The 2sσ level of BH⁵⁺ at R = 0.5 bohr

An electron in ℝ³ has H = −½Δ − 5/r_A − 1/r_B in atomic units, with A and B fixed 0.5 apart. In ξ = (r_A+r_B)/0.5 and η = (r_B−r_A)/0.5, 2sσ has axial angular momentum m = 0, one node in ξ and no node in η. We enclose the 2sσ eigenvalue E.

Bounds are rounded outwards (lower ones down, upper ones up). Gaps and percentages come from the printed numbers, unless stated otherwise.

At R = 0 the level is the 2s state of charge 6, at −9/2. At large R, 2sσ becomes A's n = 2 parabolic state with n₁ = 1, n₂ = 0, at −25/8.

With E = −8p², 2r_Ar_B(H−E) splits into
X = −∂(ξ²−1)∂ + p²(ξ²−1) − 3ξ on ξ > 1 and Y = −∂(1−η²)∂ + p²(1−η²) − 2η on |η| < 1.
Let α be X's second eigenvalue, and β Y's lowest. Both grow with p, and they cancel at the p of 2sσ. So any p and λ with α ≥ λ ≥ −β prove E ≥ −8p², and the reverse inequalities prove the reverse.

For a lower bound take p = 0.708 and λ = 0.29, and put ν = 3/2p = 125/59 and x = 1.416(ξ−1). Expand in Laguerre functions, f = e^(−x/2) Σ cₖLₖ(x). X is the diagonal 2.832(k+1/2) − ν(ν−1) − 3, plus D†D with D = x d/dx + x/2 − 66/59. D†D is a sum of squares that link neighbouring k. Dropping the squares that reach k ≥ 3 can only lower X − 0.29. It leaves a diagonal tail ≥ 4.25 and this form, exact in the proof and rounded here:
−4.244c₀² − 1.412c₁² + 1.420c₂² + (1.119c₀ + c₁)² + (0.1186c₁ + 2c₂)².
Gaussian elimination, here and below on the exact form, gives the pivots −2.99 (c₀), 0.0202 (c₁), 2.63 (c₂). Each negative one counts an eigenvalue under λ, and with one negative pivot, α ≥ 0.29.

On series Σ (2l+1)uₗPₗ(η) of Legendre polynomials, Y + 0.29 has the form Σ [(2l+1)(l²+l−1.71)uₗ² + 2(l+1)(uₗ−uₗ₊₁)² + 0.501264(l+1)(l+2)(uₗ−uₗ₊₂)²/(2l+3)]. Dropping the squares that reach l ≥ 4 leaves a tail ≥ 18.29 and this symmetric 4×4 band matrix:
l | diagonal | to l+1 | to l+2 | pivot
0 | 0.6242 | −2 | −0.3342 | 0.624
1 | 7.472 | −4 | −0.6015 | 1.06
2 | 31.78 | −6 | – | 7.42
3 | 78.63 | – | – | 67.7
With no negative pivot, β ≥ −0.29 and E ≥ −8(0.708)² ≥ −4.011.

For an upper bound keep every square, but set the coefficients with k ≥ 3 or l ≥ 4 to zero, which can only raise α and β. At p = 0.705, λ = 0.27 and ν = 100/47, X − 0.27 gives
−4.259c₀² − 1.439c₁² + 1.381c₂² + (1.128c₀ + c₁)² + (0.1277c₁ + 2c₂)² + (−0.8723c₂)²,
with pivots −2.99 (c₀), 0.00264 (c₁), −18.5 (c₂), so α < 0.27. Y + 0.27 gives Σ [(2l+1)(l²+l−1.73)uₗ² + 2(l+1)(uₗ−uₗ₊₁)² + 0.497025(l+1)(l+2)(uₗ−uₗ₊₂)²/(2l+3)], which is about −0.34 at (u₀, u₁, u₂, u₃) = (19, 6, 1, 0). So β < −0.27 and E < −3.976.

Keeping N Laguerre and L Legendre terms, and tuning p, gives these bounds on E. The spreads are the distances between the two bounds on α, and on β, at the true p.
N | L | α spread | β spread | lower | upper | gap/(−E) | time
0 | 0 | – | – | −7.57 | none | – | 4 ms
3 | 2 | 0.001 | 0.6 | −4.57 | −3.93 | 16% | 6 ms
3 | 4 | 0.001 | 0.002 | −3.9895 | −3.9867 | 0.070% | 5 ms
4 | 6 | 0.0002 | 2×10⁻⁷ | −3.98753 | −3.98736 | 0.0043% | 8 ms
5 | 6 | 3×10⁻⁵ | 2×10⁻⁷ | −3.987467 | −3.987436 | 0.00078% | 6 ms
6 | 6 | 8×10⁻⁶ | 2×10⁻⁷ | −3.9874558 | −3.9874487 | 0.00018% | 6 ms
8 | 6 | 6×10⁻⁷ | 2×10⁻⁷ | −3.98745278 | −3.98745207 | 1.8×10⁻⁵% | 7 ms
10 | 8 | 6×10⁻⁸ | <10⁻¹¹ | −3.987452357 | −3.987452305 | 1.3×10⁻⁶% | 7 ms
The first row, with no squares, solves 6p + 1.5/p − 2.25/p² = 5. With long cuts but one whole group of squares omitted, the bound is −5.34 without 2(1−η) (34% too low), −5.16 without D†D (29% too low) and −4.26 without p²(1−η²) (6.8% too low).

Uncertified, the eigenfunctions of X and Y for 2sσ have ⟨ξ⟩ = 2.593, ⟨ξ²⟩ = 9.696, ⟨η⟩ = 0.509 and ⟨η²⟩ = 0.443. So ⟨1/r_A⟩ = 4(2.593 + 0.509)/(9.696 − 0.443) = 1.34, ⟨1/r_B⟩ = 4(2.593 − 0.509)/(9.696 − 0.443) = 0.901. Their unrounded values give ⟨−½Δ⟩ = 3.62 and, by the virial theorem, dE/dR = 0.74.

Changing B's charge at R = 0.5, cuts that reach a gap of 0.01% before rounding give:
Z_B | p | N | L | E
0 | 0.63 | 2 | 5 | [−3.1251, −3.1249]
0.25 | 0.65 | 3 | 5 | [−3.3337, −3.3335]
0.5 | 0.67 | 3 | 5 | [−3.5471, −3.5466]
0.75 | 0.69 | 4 | 5 | [−3.7649, −3.7647]
1 | 0.71 | 4 | 5 | [−3.9876, −3.9873]
1.25 | 0.73 | 4 | 5 | [−4.2152, −4.2149]
1.5 | 0.75 | 4 | 5 | [−4.4479, −4.4475]